Four spins coupled to two boson modes

X and Z are Pauli matrices, a string is a product of them, and a₁ and a₂ annihilate bosons. Enclose the lowest eigenvalue E₀ of
  (a) H = Z₂Z₃ − X₁ − X₂ − 2X₃ − X₄ + 2a₁†a₁ + (a₁ + a₁†)(2Z₁ + Z₂ + Z₃ + Z₄) + 4a₂†a₂ + (a₂ + a₂†)(−Z₁ + Z₃)
  (b) H = Z₂Z₃ − 3X₁ − 4X₂ − 4X₃ − 2X₄ + 2a₁†a₁ + (a₁ + a₁†)(2Z₁ + Z₂ + Z₃ + 2Z₄) + a₂†a₂ + (a₂ + a₂†)(Z₁ + Z₃)
  (c) H = −2Z₂Z₃ − 4X₁ − 3X₂ − 2X₃ − 2X₄ + 2a₁†a₁ + (a₁ + a₁†)(Z₁ + 2Z₂ + 2Z₃ + Z₄) + a₂†a₂ + (a₂ + a₂†)(Z₁ + Z₃)
  (d) H = −2Z₂Z₃ − 2X₁ − 4X₂ − 4X₃ − 4X₄ + a₁†a₁ + (a₁ + a₁†)(Z₁ + Z₂ + 2Z₃ + Z₄) + a₂†a₂ + (a₂ + a₂†)(Z₁ + Z₃)

Bounds are rounded outwards (lower ones down, upper ones up). Percentages come from the rounded numbers as printed.

(a) A mode of frequency ω that couples to a spin operator Q has ωa†a + (a + a†)Q = ω(a + Q/ω)†(a + Q/ω) − Q²/ω. The first term is nonnegative, and is dropped. Here Q²/ω is
  (2Z₁ + Z₂ + Z₃ + Z₄)²/2 = 7/2 + 2Z₁Z₂ + 2Z₁Z₃ + 2Z₁Z₄ + Z₂Z₃ + Z₂Z₄ + Z₃Z₄, for a₁
  (−Z₁ + Z₃)²/4 = 1/2 − (1/2)Z₁Z₃, for a₂
so H ≥ −4 + K, with K = −X₁ − X₂ − 2X₃ − X₄ − 2Z₁Z₂ − (3/2)Z₁Z₃ − 2Z₁Z₄ − Z₂Z₄ − Z₃Z₄. On any set of mutually anticommuting strings P, Σ⟨P⟩² ≤ 1, because the operator Σ⟨P⟩P has the mean Σ⟨P⟩² and squares to that same number. These inequalities can be added with weights. The weighted sets
  4 × {X₁, Z₁Z₂}
  2 × {X₂, Z₁Z₂}
  5 × {X₃, Z₁Z₃}
  1 × {X₁, Z₁Z₄}
  5 × {X₄, Z₁Z₄}
  3 × {X₂, Z₂Z₄}
  3 × {X₃, Z₃Z₄}
add up to 5⟨X₁⟩² + 5⟨X₂⟩² + 8⟨X₃⟩² + 5⟨X₄⟩² + 6⟨Z₁Z₂⟩² + 5⟨Z₁Z₃⟩² + 6⟨Z₁Z₄⟩² + 3⟨Z₂Z₄⟩² + 3⟨Z₃Z₄⟩² ≤ 23. By Cauchy–Schwarz, with each squared coupling divided by its coefficient in that sum,
  ⟨K⟩² ≤ 23·(1/5 + 1/5 + 4/8 + 1/5 + 4/6 + (9/4)/5 + 4/6 + 1/3 + 1/3) = 1633/20,
so E₀ ≥ −13.0361.

For an upper bound, give the spins (⟨Z⟩, ⟨X⟩) = (1, 0), (0.96, 0.28), (0.8, 0.6), (0.96, 0.28), so that ⟨Q⟩ is 4.72 for a₁ and −0.2 for a₂. A coherent state with a = −⟨Q⟩/ω adds −⟨Q⟩²/ω, and ⟨H⟩ = 0.96·0.8 − 0.28 − 2·0.6 − 0.28 − 0.5·22.2784 − 0.25·0.04 = −12.1412.

Hence −13.0361 ≤ E₀ ≤ −12.1412, a gap of 7.4% of the trial energy's depth below the mean over all spin states with no bosons (at 0).

(b) Here Q²/ω is
  (2Z₁ + Z₂ + Z₃ + 2Z₄)²/2 = 5 + 2Z₁Z₂ + 2Z₁Z₃ + 4Z₁Z₄ + Z₂Z₃ + 2Z₂Z₄ + 2Z₃Z₄, for a₁
  (Z₁ + Z₃)²/1 = 2 + 2Z₁Z₃, for a₂
so H ≥ −7 + K, with K = −3X₁ − 4X₂ − 4X₃ − 2X₄ − 2Z₁Z₂ − 4Z₁Z₃ − 4Z₁Z₄ − 2Z₂Z₄ − 2Z₃Z₄. The weighted sets
  3 × {X₂, Z₁Z₂}
  2 × {X₁, Z₁Z₃}
  4 × {X₃, Z₁Z₃}
  3 × {X₁, Z₁Z₄}
  3 × {X₄, Z₁Z₄}
  3 × {X₂, Z₂Z₄}
  3 × {X₃, Z₃Z₄}
add up to 5⟨X₁⟩² + 6⟨X₂⟩² + 7⟨X₃⟩² + 3⟨X₄⟩² + 3⟨Z₁Z₂⟩² + 6⟨Z₁Z₃⟩² + 6⟨Z₁Z₄⟩² + 3⟨Z₂Z₄⟩² + 3⟨Z₃Z₄⟩² ≤ 21. By Cauchy–Schwarz,
  ⟨K⟩² ≤ 21·(9/5 + 16/6 + 16/7 + 4/3 + 4/3 + 16/6 + 16/6 + 4/3 + 4/3) = 1829/5,
so E₀ ≥ −26.1259.

For an upper bound, give the spins (⟨Z⟩, ⟨X⟩) = (−0.96, 0.28), (−0.8, 0.6), (−0.96, 0.28), (−0.96, 0.28), so that ⟨Q⟩ is −5.6 for a₁ and −1.92 for a₂. Then ⟨H⟩ = (−0.8)·(−0.96) − 3·0.28 − 4·0.6 − 4·0.28 − 2·0.28 − 0.5·31.36 − 3.6864 = −23.5184.

Hence −26.1259 ≤ E₀ ≤ −23.5184, a gap of 11% of the trial energy's depth below the mean over all spin states with no bosons (at 0).

(c) Here Q²/ω is
  (Z₁ + 2Z₂ + 2Z₃ + Z₄)²/2 = 5 + 2Z₁Z₂ + 2Z₁Z₃ + Z₁Z₄ + 4Z₂Z₃ + 2Z₂Z₄ + 2Z₃Z₄, for a₁
  (Z₁ + Z₃)²/1 = 2 + 2Z₁Z₃, for a₂
so H ≥ −7 + K, with K = −6Z₂Z₃ − 4X₁ − 3X₂ − 2X₃ − 2X₄ − 2Z₁Z₂ − 4Z₁Z₃ − Z₁Z₄ − 2Z₂Z₄ − 2Z₃Z₄. The weighted sets
  2 × {X₁, Z₁Z₂}
  4 × {X₁, Z₁Z₃}
  5 × {Z₂Z₃, X₂}
  1 × {Z₂Z₃, X₃}
  1 × {X₄, Z₁Z₄}
  2 × {X₄, Z₂Z₄}
  2 × {X₃, Z₃Z₄}
add up to 6⟨Z₂Z₃⟩² + 6⟨X₁⟩² + 5⟨X₂⟩² + 3⟨X₃⟩² + 3⟨X₄⟩² + 2⟨Z₁Z₂⟩² + 4⟨Z₁Z₃⟩² + ⟨Z₁Z₄⟩² + 2⟨Z₂Z₄⟩² + 2⟨Z₃Z₄⟩² ≤ 17. By Cauchy–Schwarz,
  ⟨K⟩² ≤ 17·(36/6 + 16/6 + 9/5 + 4/3 + 4/3 + 4/2 + 16/4 + 1 + 4/2 + 4/2) = 6154/15,
so E₀ ≥ −27.2551.

For an upper bound, give the spins (⟨Z⟩, ⟨X⟩) = (−0.96, 0.28), (−0.96, 0.28), (−1, 0), (−0.96, 0.28), so that ⟨Q⟩ is −5.84 for a₁ and −1.96 for a₂. Then ⟨H⟩ = −2·(−0.96)·(−1) − 4·0.28 − 3·0.28 − 2·0.28 − 0.5·34.1056 − 3.8416 = −25.3344.

Hence −27.2551 ≤ E₀ ≤ −25.3344, a gap of 7.6% of the trial energy's depth below the mean over all spin states with no bosons (at 0).

(d) Here Q²/ω is
  (Z₁ + Z₂ + 2Z₃ + Z₄)²/1 = 7 + 2Z₁Z₂ + 4Z₁Z₃ + 2Z₁Z₄ + 4Z₂Z₃ + 2Z₂Z₄ + 4Z₃Z₄, for a₁
  (Z₁ + Z₃)²/1 = 2 + 2Z₁Z₃, for a₂
so H ≥ −9 + K, with K = −6Z₂Z₃ − 2X₁ − 4X₂ − 4X₃ − 4X₄ − 2Z₁Z₂ − 6Z₁Z₃ − 2Z₁Z₄ − 2Z₂Z₄ − 4Z₃Z₄. The weighted sets
  1 × {X₁, Z₁Z₂}
  1 × {X₁, Z₁Z₃}
  2 × {X₃, Z₁Z₃}
  3 × {Z₂Z₃, X₂}
  1 × {X₄, Z₁Z₄}
  1 × {X₄, Z₂Z₄}
  1 × {X₃, Z₃Z₄}
  1 × {X₄, Z₃Z₄}
add up to 3⟨Z₂Z₃⟩² + 2⟨X₁⟩² + 3⟨X₂⟩² + 3⟨X₃⟩² + 3⟨X₄⟩² + ⟨Z₁Z₂⟩² + 3⟨Z₁Z₃⟩² + ⟨Z₁Z₄⟩² + ⟨Z₂Z₄⟩² + 2⟨Z₃Z₄⟩² ≤ 11. By Cauchy–Schwarz,
  ⟨K⟩² ≤ 11·(36/3 + 4/2 + 16/3 + 16/3 + 16/3 + 4 + 36/3 + 4 + 4 + 16/2) = 682,
so E₀ ≥ −9 − √682 ≥ −35.1152.

For an upper bound, give the spins (⟨Z⟩, ⟨X⟩) = (−0.96, 0.28), (−0.96, 0.28), (−0.96, 0.28), (−0.96, 0.28), so that ⟨Q⟩ is −4.8 for a₁ and −1.92 for a₂. Then ⟨H⟩ = −2·(−0.96)·(−0.96) − 2·0.28 − 4·0.28 − 4·0.28 − 4·0.28 − 23.04 − 3.6864 = −32.4896.

Hence −35.1152 ≤ E₀ ≤ −32.4896, a gap of 8.1% of the trial energy's depth below the mean over all spin states with no bosons (at 0).